Order of two Bloch levels at Γ in a tetragonal lattice with space group P4₂/m

A particle in the infinite continuum has H = −∇² + V, with

V = −1.5 C₁ − 0.6 C₂
C₁ = cos x cos z − cos y cos z
C₂ = cos(2x + y) + cos(x − 2y)

The coordinates are the phases bᵢ·r of the cell's reciprocal basis, so ∇² = ∂x² + ∂y² + 1.5∂z², with energies in units of ħ²b₁²/2m. Reciprocal vectors G = (h, j, l) have integer entries, and |G|² = h² + j² + 1.5l².

At Bloch vector k = (0, 0, 0), sector A is even under (x, y, z) → (−x, −y, −z), and odd under (−y, x, z + π). Sector B is even under (−y, x, z + π) and (−y, x, −z + π). Bound their lowest levels, E_A and E_B, and Δ = E_B − E_A.

Bounds are rounded outwards (lower ones down, upper ones up), and each term in a sum's upper bound is rounded up. Percentages and bounds on Δ come from the printed numbers.

Term by term V ≥ −(1.5×2 + 0.6×2) = −4.2, and subdividing the cell proves V ≥ v = −3.28.

Sector A has symmetrized waves of kinetic energy 1, 1.5, 2, …, of which eight are needed.

function | kinetic energy t | mean square
f₁ = cos x − cos y | 1 | 1
f₂ = cos z | 1.5 | 1/2
f₃ = sin x sin y | 2 | 1/4
f₄ = cos x cos y cos z | 3.5 | 1/8
f₅ = cos 2x − cos 2y | 4 | 1
f₆ = cos 2x cos z + cos 2y cos z | 5.5 | 1/2
f₇ = sin 2x sin 2y | 8 | 1/4
f₈ = cos(3x + y) − cos(x − 3y) | 10 | 1

C₁f₁ = f₂ − 2 f₄ + (1/2) f₆
C₂f₁ = −f₃ − (1/2) f₅ + f₇ + (1/2) f₈
Vf₁ = −1.5 f₂ + 0.6 f₃ + 3 f₄ + 0.3 f₅ − 0.75 f₆ − 0.6 f₇ − 0.3 f₈

So f₁ has energy θ = 1, and squared couplings (after normalization) w₂ = 1.5²/2 = 1.125, w₃ = 0.6²/4 = 0.09, w₄ = 3²/8 = 1.125, w₅ = 0.3² = 0.09, w₆ = 0.75²/2 = 0.28125, w₇ = 0.6²/4 = 0.09 and w₈ = 0.3² = 0.09. W = V − v is nonnegative with mean 3.28 in f₁, so Cauchy–Schwarz gives W ≥ |Wf₁⟩⟨Wf₁|/⟨f₁, Wf₁⟩ (Aronszajn). This rank-one term lifts the lowest level of −∇² + v from −2.28 to at least E, for any E between that and the next level, −1.78, at which Σ w/(t + v − E) ≤ 3.28²/(E + 2.28) − 3.28. At E = −1.84 the left side is 1.125/0.06 + 0.09/0.56 + 1.125/2.06 + 0.09/2.56 + 0.28125/4.06 + 0.09/6.56 + 0.09/8.56 ≤ 18.750 + 0.161 + 0.547 + 0.036 + 0.070 + 0.014 + 0.011 = 19.589 and the right is at least 21.17, so E_A ≥ −1.84. V averages 0 in f₂, so f₁ + u f₂ has energy (1 − 1.5 u + 0.75 u²)/(1 + 0.5 u²), and u = 1.1 gives E_A ≤ 0.17.

Sector B starts at t = 0, 1, 2, …, of which three are needed.

function | t | mean square
g₁ = 1 | 0 | 1
g₂ = cos x cos z − cos y cos z | 2.5 | 1/2
g₃ = cos(2x + y) + cos(x − 2y) | 5 | 1

C₁g₁ = g₂
C₂g₁ = g₃
Vg₁ = −1.5 g₂ − 0.6 g₃

Here θ = 0, and w₂ = 1.5²/2 = 1.125 and w₃ = 0.6² = 0.36. Now W has mean 3.28, and E = −2.29 lies between −3.28 and −2.28. The sum is 1.125/1.51 + 0.36/4.01 ≤ 0.746 + 0.090 = 0.836, against 3.28²/0.99 − 3.28 ≥ 7.587, so E_B ≥ −2.29. V averages 0 in g₂, so g₁ + u g₂ has energy (−1.5 u + 1.25 u²)/(1 + 0.5 u²), and u = 0.52 gives E_B ≤ −0.38.

So far −2.46 ≤ Δ ≤ 1.46, which leaves the order open. Now let P project on a sector's n functions of least kinetic energy, listed above or not. Ritz's upper bound ignores the rest. Schur's lower bound keeps the couplings to them, but lowers V to −3.28 among them. Aronszajn's lowers W = V + 3.28 ≥ 0 to WP(PWP)⁻¹PW, and also bounds the second level, which Temple's inequality needs.

sector | n | Ritz (upper) | Schur | Aronszajn | Temple | (upper − best lower)/splitting | time
A | 1 | 1.00 | −2.23 | −1.84 | no bound | 851% | 4 ms
A | 3 | 0.14 | −0.83 | −0.79 | no bound | 279% | 3 ms
A | 8 | −0.09 | −0.34 | −0.30 | −0.59 | 63% | 4 ms
A | 19 | −0.2267 | −0.2360 | −0.2353 | −0.2670 | 2.6% | 4 ms
A | 45 | −0.233603 | −0.233684 | −0.233682 | −0.234359 | 0.024% | 8 ms
A | 102 | −0.23367327 | −0.23367365 | −0.23367365 | −0.23367932 | 0.00011% | 19 ms
B | 1 | 0.00 | −2.29 | −2.29 | no bound | 686% | 3 ms
B | 3 | 0.00 | −1.77 | −1.32 | −6.76 | 395% | 3 ms
B | 8 | −0.522 | −0.603 | −0.589 | −0.785 | 20% | 4 ms
B | 20 | −0.5631 | −0.5688 | −0.5684 | −0.6016 | 1.6% | 4 ms
B | 45 | −0.56736 | −0.56750 | −0.56750 | −0.56911 | 0.042% | 8 ms
B | 103 | −0.56747592 | −0.56747598 | −0.56747598 | −0.56747736 | 1.8×10⁻⁵% | 19 ms

Hence −0.33380271 ≤ Δ ≤ −0.33380227, and B is lower. Among all the levels at this k (uncertified), E_A is band 2 and E_B is band 1.

First-order perturbation theory gives Δ = −1. Second order gives 1 − 1.125/0.5 − 0.09/1 − 1.125/2.5 − 0.09/3 − 0.28125/4.5 − 0.09/7 − 0.09/9 ≈ −1.905 for A, which is provably too low, by about 501% of |Δ|. For B it gives 0 − 1.125/2.5 − 0.36/5 ≈ −0.522, which is provably too high, by about 14% of |Δ|.

Against E_B ≈ −0.5675, at n = 8 the Ritz value, −0.5229, is 0.0446 too high and the Schur bound, −0.6025, is 0.0350 too low. The omitted part of the state has mean kinetic energy 7.2 and mean potential −0.6 (uncertified), where the bound assumes −3.28. Giving every omitted function the least of their kinetic energies, 5.5, makes the Schur bound −0.6543, which multiplies its error by 2.5. Using the floor −4.2 instead makes the Schur bound −0.6311, which multiplies its error by 1.8.